A few dressed operators in place of all of T1 and T2: 8 electrons in 6 orbitals of NiClH

NiClH, bent to 120°. It lies in the xy plane. Bond lengths in Å: Ni–H 1.52. We keep 8 electrons in 6 localized ROHF/def2-SVP orbitals of the triplet, and freeze the other 38. Filled in the mean field: 1 = d(Ni), 2 = p(Cl), 3 = σ(Ni–H). Half filled: 4 = dyz(Ni), 5 = d′(Ni). Empty: 6 = σ*(Ni–H).

H = Σ h_pq E_pq + ½ Σ (pq|rs)(E_pq E_rs − δ_qr E_ps), where E_pq = a_p†a_q + b_p†b_q, and a and b annihilate up and down electrons. Our bounds are for this finite model, defined by these rounded integrals, with h_pq = h_qp, (pq|rs) = (qp|rs) = (rs|pq) and all others zero. Repulsion integrals under 4 were replaced by their mean field. All energies are in millihartree.
h11 = −4928, h22 = −2517, h33 = −2905, h44 = −4859, h55 = −4765, h66 = −2302, h12 = −46, h13 = 94, h15 = −19, h16 = 257, h23 = 54, h25 = −229, h26 = 125, h35 = −487, h36 = −50, h56 = −163
(11|11) = 1007, (11|22) = 293, (11|33) = 389, (11|44) = 947, (11|55) = 932, (11|66) = 357, (22|22) = 492, (22|33) = 191, (22|44) = 293, (22|55) = 285, (22|66) = 242, (33|33) = 526, (33|44) = 376, (33|55) = 390, (33|66) = 335, (44|44) = 1032, (44|55) = 910, (44|66) = 355, (55|55) = 966, (55|66) = 354, (66|66) = 297
(12|12) = 4, (13|13) = 7, (14|14) = 36, (15|15) = 27, (16|16) = 12, (25|25) = 7, (26|26) = 20, (35|35) = 27, (36|36) = 71, (45|45) = 43, (46|46) = 5, (56|56) = 11
(11|13) = −19, (11|15) = 7, (11|16) = −77, (11|23) = −7, (11|25) = 52, (11|26) = −33, (11|35) = 113, (11|36) = 33, (11|56) = 45, (22|12) = 12, (22|16) = −7, (22|25) = −15, (22|26) = 49, (22|35) = 19, (22|36) = 15, (33|12) = −4, (33|13) = −13, (33|16) = −14, (33|23) = 7, (33|25) = 16, (33|26) = −25, (33|36) = −106, (33|56) = 20, (44|13) = −16, (44|15) = 6, (44|16) = −71, (44|23) = −7, (44|25) = 53, (44|26) = −33, (44|35) = 108, (44|36) = 38, (44|56) = 43, (55|13) = −16, (55|15) = 6, (55|16) = −69, (55|23) = −5, (55|25) = 54, (55|26) = −32, (55|35) = 120, (55|36) = 31, (55|56) = 49, (66|13) = −5, (66|16) = −8, (66|25) = 9, (66|26) = −13, (66|35) = 10, (66|36) = −31, (66|56) = 11
(13|15) = 5, (13|16) = 5, (14|46) = −4, (16|25) = −5, (16|35) = −11, (16|56) = −5, (23|36) = −7, (24|45) = 5, (25|26) = −7, (25|35) = 7, (34|45) = 6, (35|36) = 16, (35|56) = 10, (36|56) = −8

Can we bound the energy E of the lowest triplet to within 0.4 with a few well-chosen sums of cubic operators? The variational 2-RDM (two-electron reduced density matrix) lower bound, or bootstrap, is a semidefinite program. Its unknowns are the one- and two-body moments (expectation values), and it minimizes ⟨H⟩ under conditions that the true state meets. The moments that it finds, the minimizer, need not be those of any state. They can be taken real, and averaged over spin rotations and the changes of orbitals' signs that leave H unchanged. For an open shell, averaging over rotations makes the program smaller but the bound weaker. We start with the sum rules ⟨N⟩ = 8, ⟨E_pq N⟩ = 8⟨E_pq⟩ and ⟨S²⟩ = 2, and with ⟨O†O⟩ ≥ 0 for every O that removes two electrons (the P condition), adds two (Q) or moves one (G). The three-index conditions T1 and T2 are large, so we impose them only on a few chosen operators, such as eigenvectors of their matrices at the current minimizer. Each can give a separate inequality, or a row of a small matrix, which covers their combinations too. At each step we try further conditions, shortlist them by their results, and from that list keep the cheapest that meets the target, or else the cheapest that gains at least nine tenths as much as the best.

For orbital 1, say, α1 = a1†a1, β1 = b1†b1, α1′ = 1 − α1, n1 = E11, m1 = 2 − n1, q1 = n1 − 1, S1 is its spin, and z1 and s1 project on zero and single occupation. A configuration lists the number of electrons in each orbital. The upper bound comes from a truncated configuration-interaction (CI) trial state, here CI in the configurations 222110, 220112, 221111, 121121, 112121, 202112, 222101, 221102, 220121, 221120, 122111 and 212120, at −17621.023. Its main configurations, with their weights rounded down, are 222110 98.7%, 220112 0.67%, 221111 0.24%, 121121 0.17%, 112121 0.03%, 202112 0.02%. We build several such states with the help of full CI, which is affordable here, and pick one with a small error. Full CI also guides the search, by showing how much is left to gain. Numbers are computed in floating point unless they are called proved. Proved bounds are rounded outwards. Unproved energies and gains can be off by 1 in their last digit, as we round them so that they add up. Working uses the printed numbers, an expectation value given without working uses the unrounded moments, and a 0 may be a small number rounded.

Step 1. P, Q and G give −17623.239, which leaves a gap of 2.216. We show a few of the moments, rounded, in units of 10⁻⁴. We mostly pick ones that differ a lot from the trial state's, or that a test below depends on.
moment | meaning | trial state | minimizer
m1 | holes in d(Ni) | 23 | 123
q5 | excess electrons in d′(Ni) | 21 | 93
s5 | d′(Ni) singly occupied | 9968 | 9896
m3n6 | holes in σ(Ni–H) times electrons in σ*(Ni–H) | 323 | 421
S3·S4 | spin correlation of σ(Ni–H) and dyz(Ni) | 3 | 49
E53 | an electron from σ(Ni–H) to d′(Ni) | 169 | 305
E61 | an electron from d(Ni) to σ*(Ni–H) | 158 | 327
Against the trial state, the minimizer changes the terms of H that move no electrons by +3.91. Among the others, it saves most on moving an electron from σ(Ni–H) to d′(Ni) (−0.86), then an electron from d(Ni) to σ*(Ni–H) (−0.80), then a pair from σ(Ni–H) to σ*(Ni–H) (−0.76).

Erdahl's T1 condition is ⟨O†O + OO†⟩ ≥ 0 for any sum O of products of three annihilators. The three-body terms cancel. T2 is like T1, but for products of a creator followed by two annihilators.
We count one eigenvector for each spin multiplet, and mark the quartets with a star. T1's lowest eigenvalues are −62, −28, −25, −23, −18, −13*, −6.5, −5.8, −3.8, −1.9. T2's lowest eigenvalues are −89, −69, −67, −58, −48, −46, −45, −40, −38, −36. The lowest eigenvector of T2 begins 0.59 a6†b6a4 − 0.36 a3†a4b3 − 0.32 a6†a6b4 − 0.28 a4†b4a4 + 0.28 a5†b5a4. These terms carry 74% of its weight, and on their own give ⟨O†O + OO†⟩ = 377, so the small terms are what makes it negative.

To find the numbered tests, we scan thousands of simple three-index inequalities at the minimizer, and pick a few that it breaks, favouring short ones with a large estimated gain.

(1) This tests a diagonal element of T2 on σ(Ni–H), dyz(Ni) and σ*(Ni–H), with u = E43a6, writing (u,v) for ⟨u†v + vu†⟩.
(u,u) = ⟨½ m3 + ½ n6 + ½ m3q4 − ½ m3n6 − ½ q4n6 − 2 S3·S4⟩ = ½(242) + ½(252) + ½(5) − ½(421) − ½(14) − 2(49) = −66, which is impossible. The trial state gives 25. Mixing in 66/91 ≈ 73% of the trial state would repair it, so alone it can close at most that much of the gap.

T2′ extends T2 by letting each of its two squares add its own single annihilators, on any of the same orbitals, to O. Three sets in braces give the orbitals for each of O's three factors.
A condition's cost is its number of Lagrange multipliers: one for an equation or inequality, and r(r + 1)/2 for each spin block with r rows, which makes 2034 for P, Q and G. Its gain is the rise in the bound when we add it and solve again.
condition | cost | gain
lowest T1 eigenvector | 1 | 0.183
lowest T2 eigenvector | 1 | 0.217
(1) alone | 1 | 0.065
8 lowest T1 eigenvectors as separate inequalities | 8 | 0.590
8 lowest T2 eigenvectors as separate inequalities | 8 | 0.599
11 lowest T1 eigenvectors as separate inequalities | 11 | 0.590
8 lowest T1 eigenvectors as one matrix | 29 | 0.715
8 lowest T2 eigenvectors as one matrix | 36 | 0.697
16 lowest T2 eigenvectors as one matrix | 108 | 0.891
T1 on {6}{1,3,6}{1,3,4,5} | 151 | 0.376
T2′ on the commutators [H, a_p] | 171 | 0.137
We keep the 16 lowest T2 eigenvectors as one matrix, and the gap falls to 1.325.

Step 2.
moment | meaning | trial state | minimizer
m1 | holes in d(Ni) | 23 | 63
s5 | d′(Ni) singly occupied | 9968 | 9931
q4n6 | excess electrons in dyz(Ni) times electrons in σ*(Ni–H) | 0 | 49
S4·S6 | spin correlation of dyz(Ni) and σ*(Ni–H) | 4 | 20
E61² | a pair from d(Ni) to σ*(Ni–H) | 0 | −340

T1's lowest eigenvalues are −16, −14, −9.4, −8.0, −5.0, −3.7, −3.0, −1.7, −1.5*, −1.0. T2's lowest eigenvalues are −35, −25, −20, −20, −18, −18, −16, −14, −13, −12. The lowest eigenvector of T2 begins 0.67 a6†b6a4 − 0.38 a6†a6b4 + 0.29 b6†b6b4 − 0.26 a1†a4b1 + 0.24 a5†b5a4. These terms carry 80% of its weight, and on their own give ⟨O†O + OO†⟩ = 182.

(2) This tests the amplitude for moving an electron from d(Ni) to σ*(Ni–H) with the T2 operators u = E46a3, v = E43a6 and w = E41a3.
(u,u) = ⟨½ m3 + ½ n6 + ½ m3q4 − ½ m3n6 − ½ q4n6 − 2 S4·S6⟩ = −18, which is already impossible
(v,v) = ⟨½ m3 + ½ n6 + ½ m3q4 − ½ m3n6 − ½ q4n6 − 2 S3·S4⟩ = 2
(w,w) = ⟨1 − ½ m1 − ½ m3 − q4 + ½ m1m3 + ½ m1q4 + ½ m3q4 − 2 S1·S4⟩ = 9876
(u,v) = ⟨−¼ m3 − ¼ n6 − ¼ m3q4 + ¼ m3n6 + ¼ q4n6 + S3·S4 − S3·S6 + S4·S6⟩ = 17
(u,w) = ⟨E61 − ½ E61m3 + E41E64⟩ = 304
(v,w) = ⟨−½ E61 + ½ E63E31 − ½ E41E64⟩ = −152
For O = 19u − 5v − w, (O,O) = 361(−18) + 25(2) + 9876 − 190(17) − 38(304) + 10(−152) = −12874, which is impossible. The trial state gives 12895.

Eigenvectors halfway to the trial state are taken at the mean of its moments and the minimizer's.
To search for good orbitals for a type of condition, we estimate the gains of many choices, solve with up to three of the most promising, and list the best. Other candidates may just take the orbitals of a numbered test. In all we solve with 12 conditions, and list 10.
condition | cost | gain
(2) with any coefficients | 6 | 0.050
8 lowest T1 eigenvectors as separate inequalities | 8 | 0.089
8 lowest T2 eigenvectors as separate inequalities | 8 | 0.166
16 lowest T2 eigenvectors as separate inequalities | 16 | 0.190
6 lowest T1 eigenvectors halfway to the trial state as one matrix | 21 | 0.146
8 lowest T1 eigenvectors as one matrix | 36 | 0.130
8 lowest T2 eigenvectors as one matrix | 36 | 0.198
11 lowest T1 eigenvectors as one matrix | 56 | 0.165
T2 on {4}†{1,3,6}{3,5,6} | 126 | 0.105
8 lowest T2 eigenvectors in one matrix with those kept | 256 | 0.305
We keep the 8 lowest T2 eigenvectors in one matrix with those kept, and the gap falls to 1.020.

Step 3.
moment | meaning | trial state | minimizer
m1 | holes in d(Ni) | 23 | 57
q4 | excess electrons in dyz(Ni) | 0 | 13
q5 | excess electrons in d′(Ni) | 21 | 46
m3q4 | holes in σ(Ni–H) times excess electrons in dyz(Ni) | 0 | −9
E61² | a pair from d(Ni) to σ*(Ni–H) | 0 | −264

T1's lowest eigenvalues are −14, −7.7, −5.5, −3.1, −3.1, −2.3, −1.5, −0.6*. T2's lowest eigenvalues are −35, −19, −15, −12, −9.0, −8.8, −8.6, −8.1, −7.4*, −6.8. The lowest eigenvector of T2 begins 0.48 a6†b6a4 − 0.32 a5†b6a4 − 0.32 b5†b6b4 − 0.32 a4†b4a4 + 0.31 a5†b5a4. These terms carry 63% of its weight, and on their own give ⟨O†O + OO†⟩ = 501.

(3) This tests a diagonal element of T2 on σ(Ni–H) and dyz(Ni), with u = b3†a4b4.
(u,u) = ⟨β3′α4β4 + β3α4′β4′⟩ = ⟨½ − ½ q4 − ½ s4 + ½ m3q4⟩ = 5000 − ½(13) − ½(9987) + ½(−9) = −4.5, which is impossible. The trial state gives 0.

condition | cost | gain
lowest T1 eigenvector | 1 | 0.008
T2 on {3}†{4}{4} | 1 | 0.012
8 lowest T1 eigenvectors as separate inequalities | 8 | 0.047
8 lowest T2 eigenvectors as separate inequalities | 8 | 0.123
4 lowest T1 eigenvectors halfway to the trial state as one matrix | 10 | 0.040
8 lowest T1 eigenvectors as one matrix | 29 | 0.070
8 lowest T2 eigenvectors halfway to the trial state as one matrix | 29 | 0.146
8 lowest T2 eigenvectors as one matrix | 36 | 0.150
T1 on {4}{3,5,6}{1,3,5,6} | 141 | 0.009
T2′ on the commutators [H, a_p] | 171 | 0.000
8 lowest T2 eigenvectors in one matrix with those kept | 468 | 0.252
We keep the 8 lowest T2 eigenvectors in one matrix with those kept, and the gap falls to 0.768.

Step 4.
moment | meaning | trial state | minimizer
m1 | holes in d(Ni) | 23 | 56
q5 | excess electrons in d′(Ni) | 21 | 42
s5 | d′(Ni) singly occupied | 9968 | 9943
E53 | an electron from σ(Ni–H) to d′(Ni) | 169 | 192
E61² | a pair from d(Ni) to σ*(Ni–H) | 0 | −227
Against the trial state, the minimizer changes the terms of H that move no electrons by +1.32. Among the others, it saves most on moving an electron from σ(Ni–H) to d′(Ni) (−0.31), then a pair from d(Ni) to σ*(Ni–H) (−0.27), then an electron from d(Ni) to σ*(Ni–H) (−0.26).

T1's lowest eigenvalues are −4.0, −2.5, −1.7, −0.9, −0.5. T2's lowest eigenvalues are −8.0, −6.2, −5.7, −5.5, −4.9, −4.5, −4.0, −3.8, −3.8, −3.3. The lowest eigenvector of T2 begins 0.41 a5†b5a4 − 0.41 a4†b4a4 − 0.31 a1†a4b1 + 0.27 a6†b6a4 − 0.23 a6†a6b4. These terms carry 56% of its weight, and on their own give ⟨O†O + OO†⟩ = 837.

condition | cost | gain
lowest T1 eigenvector | 1 | 0.006
5 lowest T1 eigenvectors as separate inequalities | 5 | 0.020
3 lowest T1 eigenvectors halfway to the trial state as one matrix | 6 | 0.012
8 lowest T2 eigenvectors as separate inequalities | 8 | 0.055
5 lowest T1 eigenvectors as one matrix | 15 | 0.026
8 lowest T2 eigenvectors as one matrix | 36 | 0.078
16 lowest T2 eigenvectors as one matrix | 121 | 0.116
T2 on {2,3,6}†{5}{2,3,5} | 141 | 0.000
8 lowest T2 eigenvectors in one matrix with those kept | 744 | 0.151
We keep the 8 lowest T2 eigenvectors in one matrix with those kept, and the gap falls to 0.617.

Step 5.
moment | meaning | trial state | minimizer
m1 | holes in d(Ni) | 23 | 60
q4 | excess electrons in dyz(Ni) | 0 | 28
s4 | dyz(Ni) singly occupied | 10000 | 9972
E61² | a pair from d(Ni) to σ*(Ni–H) | 0 | −225
E63² | a pair from σ(Ni–H) to σ*(Ni–H) | −1635 | −1664

T1's lowest eigenvalues are −1.8, −1.3, −1.2, −0.7. T2's lowest eigenvalues are −3.6, −3.4, −3.1, −3.0, −3.0, −2.8, −2.6, −2.4, −2.4, −2.0. The lowest eigenvector of T2 begins 0.32 a2†b5a5 − 0.25 a3†a5b3 − 0.25 a1†b6a2 − 0.25 b1†b6b2 − 0.24 b3†b6b3. These terms carry 35% of its weight, and on their own give ⟨O†O + OO†⟩ = 575.

condition | cost | gain
lowest T1 eigenvector | 1 | 0.004
lowest T1 eigenvector halfway to the trial state | 1 | 0.003
4 lowest T1 eigenvectors as separate inequalities | 4 | 0.011
8 lowest T2 eigenvectors as separate inequalities | 8 | 0.042
4 lowest T1 eigenvectors as one matrix | 10 | 0.014
8 lowest T2 eigenvectors as one matrix | 36 | 0.059
16 lowest T2 eigenvectors as one matrix | 121 | 0.086
T1 on {3,6}{2,3,5}{2,5,6} | 181 | 0.000
8 lowest T2 eigenvectors in one matrix with those kept | 1084 | 0.098
We keep the 8 lowest T2 eigenvectors in one matrix with those kept, and the gap falls to 0.519.

Step 6.
moment | meaning | trial state | minimizer
m1 | holes in d(Ni) | 23 | 58
s4 | dyz(Ni) singly occupied | 10000 | 9982
z2 | p(Cl) empty | 3 | 4
S2·S4 | spin correlation of p(Cl) and dyz(Ni) | 1 | 3
E61 | an electron from d(Ni) to σ*(Ni–H) | 158 | 196

T1's lowest eigenvalues are −1.6, −1.3, −0.5. T2's lowest eigenvalues are −2.3, −2.0, −1.9, −1.8, −1.5, −1.4, −1.4, −1.3, −1.1*, −1.0. The lowest eigenvector of T2 begins 0.28 a3†b6a3 + 0.28 a3†b6a2 + 0.23 a6†b6a6 − 0.20 b4†b6b4 − 0.20 b6†b6b3. These terms carry 29% of its weight, and on their own give ⟨O†O + OO†⟩ = 426.

(4) This tests the spins and occupations of p(Cl) and dyz(Ni) with the T2′ operators u = b2†a2b4, v = α2′a4 and w = β2′a4.
(u,u) = ⟨α2β2′β4 + α2′β2β4′⟩ = ⟨½ m2 − z2 − ⅔ S2·S4⟩ = ½(15) − 4 − ⅔(3) = 1.5
(v,v) = ⟨α2′α4 + α2′α4′⟩ = ⟨½ m2⟩ = ½(15) = 7.5
(w,w) = ⟨β2′α4 + β2′α4′⟩ = ⟨½ m2⟩ = ½(15) = 7.5
(u,v) = ⟨−a2†b4†b2a4⟩ = ⟨⅔ S2·S4⟩ = ⅔(3) = 2
(u,w) = ⟨a2†b4†b2a4⟩ = ⟨−⅔ S2·S4⟩ = −⅔(3) = −2
(v,w) = ⟨α2′β2′⟩ = ⟨z2⟩ = 4
For O = 2u − v + w, (O,O) = 4(1.5) + 7.5 + 7.5 − 4(2) + 4(−2) − 2(4) = −3, which is impossible. The trial state gives 4.1.

condition | cost | gain
lowest T1 eigenvector halfway to the trial state | 1 | 0.004
lowest T1 eigenvector | 1 | 0.004
lowest T2 eigenvector | 1 | 0.017
3 lowest T1 eigenvectors as separate inequalities | 3 | 0.012
3 lowest T1 eigenvectors as one matrix | 6 | 0.012
(4) with any coefficients | 6 | 0.001
8 lowest T2 eigenvectors as separate inequalities | 8 | 0.028
8 lowest T2 eigenvectors as one matrix | 36 | 0.041
8 lowest T2 eigenvectors in one matrix with those kept | 1488 | 0.073
We keep the 8 lowest T2 eigenvectors in one matrix with those kept, and the gap falls to 0.446.

We stop here, at our limit of six steps.

These six additions cost 4148, and fall short of the target. Leaving out each addition in turn would lose 0.000, 0.000, 0.000, 0.000, 0.000 and 0.073. For comparison, P, Q and G would leave 1.149 with all of T1 at a cost of 2695, or 0.270 with all of T2′ at a cost of 30201.

For the member of the multiplet with Sz = S, which S₊ annihilates, instead of the average over rotations, P, Q and G alone would cost 5772 and leave an energy gap of 0.426.

For the conditions that we kept, the Lagrange multipliers write H as a constant plus terms with nonnegative expectation values (a sum-of-squares certificate, too long to print). Rounding them and the trial state, checking in exact arithmetic and rounding the result outwards proves −17621.469 ≤ E ≤ −17621.022.
Evaluating the certificate in the trial state shows where the remaining gap is, rounded so as to add up: 0.007 in P, 0.074 in Q, 0.058 in G, 0.004 in step 5's addition and 0.303 in step 6's addition. The other conditions have under 0.001 each. Full CI gives −17621.267, so 0.244 of the gap is the trial state's own error.